Local energies for Rydberg atoms with blockade on an open chain of five sites

The bonds ⟨ij⟩ are 1–2, 2–3, 3–4, 4–5. Each atom is 0 or 1 (excited, at energy δ), and bonded atoms are never both excited. Each allowed flip has amplitude −g. Enclose the lowest eigenvalue E₀ for
  (a) g = 2 on sites 2, 4 and 1 elsewhere; δ = −2 on site 3, 4 on sites 1, 5 and 0 elsewhere
  (b) g = 1; δ = −3
  (c) g = 1; δ = −2

Bounds are rounded outwards (lower ones down, upper ones up). Percentages come from the rounded numbers as printed.

(a) No off-diagonal element is positive, so by Perron–Frobenius some ground state is nonnegative and has every symmetry. Up to the site permutation (1 5)(2 4), the amplitudes (with their weights) are ψ₁ on 00000 (1), ψ₂ on 10000 (2), ψ₃ on 01000 (2), ψ₄ on 00100 (1), ψ₅ on 10100 (2), ψ₆ on 10010 (2), ψ₇ on 10001 (1), ψ₈ on 01010 (1), ψ₉ on 10101 (1). The weight w counts the configurations that share an amplitude. H is symmetric for the squared norm Σ wψ², and ⟨H⟩ = Σ wψ(Hψ)/Σ wψ². On the amplitudes, H acts as
  (Hψ)₁ = −2ψ₂ − 4ψ₃ − ψ₄
  (Hψ)₂ = −ψ₁ + 4ψ₂ − ψ₅ − 2ψ₆ − ψ₇
  (Hψ)₃ = −2ψ₁ − ψ₆ − 2ψ₈
  (Hψ)₄ = −ψ₁ − 2ψ₄ − 2ψ₅
  (Hψ)₅ = −ψ₂ − ψ₄ + 2ψ₅ − ψ₉
  (Hψ)₆ = −2ψ₂ − ψ₃ + 4ψ₆
  (Hψ)₇ = −2ψ₂ + 8ψ₇ − ψ₉
  (Hψ)₈ = −4ψ₃
  (Hψ)₉ = −2ψ₅ − ψ₇ + 6ψ₉
The row sums are −7, −1, −5, −5, −1, 1, 5, −4, 3, so E₀ ≥ −7 (Gershgorin).

For any positive ψ, the lowest level is a weighted average of the entry-by-entry ratios Hψ/ψ, as the overlap of ψ with that nonnegative ground state shows. So the least ratio is a lower bound (Barta), while ⟨H⟩ is an upper bound. ψ = (5, 2, 4, 3, 1, 1, 1, 4, 1) gives Hψ = (−23, −1, −19, −13, −4, −4, 3, −16, 3), with ratios of about −4.6, −0.5, −4.75, −4.33, −4, −4, 3, −4, 3. The least gives E₀ ≥ −19/4 = −4.75, and ⟨H⟩ = (−115 − 4 − 152 − 39 − 8 − 8 + 3 − 64 + 3)/(25 + 8 + 32 + 9 + 2 + 2 + 1 + 16 + 1) = −4.

ψ = (15, 3, 13, 8, 2, 3, 1, 12, 1) gives Hψ = (−66, −12, −57, −35, −8, −7, 1, −52, 1), with ratios of about −4.4, −4, −4.38, −4.375, −4, −2.33, 1, −4.33, 1. The least gives E₀ ≥ −22/5 = −4.4, and ⟨H⟩ = (−990 − 72 − 1482 − 280 − 32 − 42 + 1 − 624 + 1)/(225 + 18 + 338 + 64 + 8 + 18 + 1 + 144 + 1) = −3520/817 ≤ −4.3084.

Hence −4.4 ≤ E₀ ≤ −4.3084, a gap of 4.0% of the trial energy's depth below the best unsymmetrized configuration (at −2). Numerically (uncertified) E₀ ≈ −4.3295, so the lower bound has 77% of the slack.

(b) Now
  (Hψ)₁ = −2ψ₂ − 2ψ₃ − ψ₄
  (Hψ)₂ = −ψ₁ − 3ψ₂ − ψ₅ − ψ₆ − ψ₇
  (Hψ)₃ = −ψ₁ − 3ψ₃ − ψ₆ − ψ₈
  (Hψ)₄ = −ψ₁ − 3ψ₄ − 2ψ₅
  (Hψ)₅ = −ψ₂ − ψ₄ − 6ψ₅ − ψ₉
  (Hψ)₆ = −ψ₂ − ψ₃ − 6ψ₆
  (Hψ)₇ = −2ψ₂ − 6ψ₇ − ψ₉
  (Hψ)₈ = −2ψ₃ − 6ψ₈
  (Hψ)₉ = −2ψ₅ − ψ₇ − 9ψ₉
The row sums are −5, −7, −6, −6, −9, −8, −9, −8, −12, so E₀ ≥ −12.

ψ = (1, 1, 1, 1, 2, 1, 2, 1, 6) gives Hψ = (−5, −9, −6, −8, −20, −8, −20, −8, −60), with ratios −5, −9, −6, −8, −10, −8, −10, −8, −10. The least gives E₀ ≥ −10, and ⟨H⟩ = (−5 − 18 − 12 − 8 − 80 − 16 − 40 − 8 − 360)/(1 + 2 + 2 + 1 + 8 + 2 + 4 + 1 + 36) = −547/57 ≤ −9.5964.

ψ = (3, 8, 2, 8, 24, 3, 24, 2, 78) gives Hψ = (−28, −78, −14, −75, −238, −28, −238, −16, −774), with ratios of about −9.33, −9.75, −7, −9.375, −9.92, −9.33, −9.92, −8, −9.92. The least gives E₀ ≥ −129/13 ≥ −9.9231, and ⟨H⟩ = (−84 − 1248 − 56 − 600 − 11424 − 168 − 5712 − 32 − 60372)/(9 + 128 + 8 + 64 + 1152 + 18 + 576 + 4 + 6084) ≤ −9.9087.

Hence −9.9231 ≤ E₀ ≤ −9.9087, a gap of 1.6% of the trial energy's depth below the best unsymmetrized configuration (at −9). Numerically E₀ ≈ −9.9125, so the lower bound has 74% of the slack.

(c) Now
  (Hψ)₁ = −2ψ₂ − 2ψ₃ − ψ₄
  (Hψ)₂ = −ψ₁ − 2ψ₂ − ψ₅ − ψ₆ − ψ₇
  (Hψ)₃ = −ψ₁ − 2ψ₃ − ψ₆ − ψ₈
  (Hψ)₄ = −ψ₁ − 2ψ₄ − 2ψ₅
  (Hψ)₅ = −ψ₂ − ψ₄ − 4ψ₅ − ψ₉
  (Hψ)₆ = −ψ₂ − ψ₃ − 4ψ₆
  (Hψ)₇ = −2ψ₂ − 4ψ₇ − ψ₉
  (Hψ)₈ = −2ψ₃ − 4ψ₈
  (Hψ)₉ = −2ψ₅ − ψ₇ − 6ψ₉
The row sums are −5, −6, −5, −5, −7, −6, −7, −6, −9, so E₀ ≥ −9.

ψ = (2, 2, 1, 2, 3, 1, 3, 1, 6) gives Hψ = (−8, −13, −6, −12, −22, −7, −22, −6, −45), with ratios of about −4, −6.5, −6, −6, −7.33, −7, −7.33, −6, −7.5. The least gives E₀ ≥ −15/2 = −7.5, and ⟨H⟩ = (−16 − 52 − 12 − 24 − 132 − 14 − 66 − 6 − 270)/(4 + 8 + 2 + 4 + 18 + 2 + 9 + 1 + 36) = −148/21 ≤ −7.0476.

ψ = (2, 3, 1, 3, 6, 2, 6, 1, 14) gives Hψ = (−11, −22, −7, −20, −44, −12, −44, −6, −102), with ratios of about −5.5, −7.33, −7, −6.67, −7.33, −6, −7.33, −6, −7.29. The least gives E₀ ≥ −22/3 ≥ −7.3334, and ⟨H⟩ = (−22 − 132 − 14 − 60 − 528 − 48 − 264 − 6 − 1428)/(4 + 18 + 2 + 9 + 72 + 8 + 36 + 1 + 196) = −1251/173 ≤ −7.2312.

Hence −7.3334 ≤ E₀ ≤ −7.2312, a gap of 8.3% of the trial energy's depth below the best unsymmetrized configuration (at −6). Numerically E₀ ≈ −7.2599, so the lower bound has 72% of the slack.